Ground-state bootstrap of a Kerr oscillator with two-photon driving

A bosonic mode a has, with no cut-off on the number of quanta,
  H = a†²a² + 2a†a − 0.25(a†² + a²).
Bound its lowest eigenvalue E₀ on both sides.

Bounds, including derived ones, are rounded outwards (lower ones down, upper ones up). Widths come from the printed numbers.

Means are taken in a ground state, averaged over a → −a and complex conjugation, so they are real. The equation of motion is
  [a, H] = 2a†a² − 0.5a† + 2a
For y(m, n) = ⟨a†ᵐaⁿ⟩, stationarity is the recursion
  2(m − n) y(m + 1, n + 1) + 0.5n y(m + 1, n − 1) + (m − n)(m + n + 1) y(m, n) − 0.5m y(m − 1, n + 1) + 0.25n(n − 1) y(m, n − 2) − 0.25m(m − 1) y(m − 2, n) = 0
Some of its first cases, as ⟨[O, H]⟩ = 0, are
  O = a²: 4⟨a†a³⟩ + 6⟨a²⟩ − ⟨a†a⟩ − 0.5 = 0
  O = a†a³: 4⟨a†²a⁴⟩ + 0.5⟨a⁴⟩ + 10⟨a†a³⟩ − 1.5⟨a†²a²⟩ − 1.5⟨a†a⟩ = 0
  O = a⁴: 8⟨a†a⁵⟩ + 20⟨a⁴⟩ − 2⟨a†a³⟩ − 3⟨a²⟩ = 0
  O = a†a⁵: 8⟨a†²a⁶⟩ + 0.5⟨a⁶⟩ + 28⟨a†a⁵⟩ − 2.5⟨a†²a⁴⟩ − 5⟨a†a³⟩ = 0
No operator lowers the ground energy, so ⟨O†[H, O]⟩ ≥ 0:
  O = a: −2⟨a†²a²⟩ + 0.5⟨a²⟩ − 2⟨a†a⟩ ≥ 0
  O = a†: 2⟨a†²a²⟩ − 0.5⟨a²⟩ + 6⟨a†a⟩ + 2 ≥ 0
  O = a†a: ⟨a²⟩ ≥ 0
  O = a²: −4⟨a†³a³⟩ + ⟨a†a³⟩ − 6⟨a†²a²⟩ + 0.5⟨a²⟩ ≥ 0
  O = a†²: 4⟨a†³a³⟩ − ⟨a†a³⟩ + 30⟨a†²a²⟩ − 2.5⟨a²⟩ + 48⟨a†a⟩ + 12 ≥ 0

For a short certificate, H equals −0.0214 + Σ v†Gv, where the positive pivots of G's Gaussian elimination show that it is a sum of squares:
  v = (a², 1), G = [1, −0.084; −0.084, 0.0075], pivots ≈ 1.0, 4.4×10⁻⁴
    v†Gv = a†²a² − 0.084(a†² + a²) + 0.0075
  v = (a, a†), G = [1.9861, −0.166; −0.166, 0.0139], pivots ≈ 2.0, 2.6×10⁻⁵
    v†Gv = −0.166(a†² + a²) + 2a†a + 0.0139
So E₀ ≥ −0.0214.

By themselves, squares O†O with O above degree 2 add nothing, since their leading terms can't cancel. They count in the rows that impose both ⟨O†O⟩ ≥ 0 and ⟨O†[H, O]⟩ ≥ 0. The table has the least and greatest ⟨H⟩ that the constraints allow, for all O up to a degree, from exactly checked semidefinite duals. The width between them is relative to 0.0209, the best upper bound's gain over the best coherent state, whose energy is about 0.

constraints | free moments | lower | upper | width | seconds
squares only | 5 | −0.020931 | none | — | 0.02
both, degree 2 | 5 | −0.020931 | −0.02073 | 0.0096 | 0.05
both, degree 3 | 7 | −0.0208913184 | −0.0208913178 | 2.9×10⁻⁸ | 0.06

A trial state with 70 oscillator states gives E₀ ≤ −0.0208913183.

With ⟨H⟩ at most the trial state's energy, the constraints bound other means, beside uncertified values.

mean of | certified at degree 3 | an optimum with squares only
a†a | [0.006984, 0.006986] | 0.0070
a†²a² | [0.007037, 0.007038] | 0.0071
a†² + a² | [0.16759, 0.16760] | 0.17

The vacuum gives E₀ ≤ 0. On the Fock states |0⟩, |2⟩,
  H = [0, −0.25√2; −0.25√2, 6],
and the vector (1, 0.06) gives E₀ ≤ −0.02075. The variance of i(a† − a) is in [0.8463, 0.8464], below the vacuum's 1.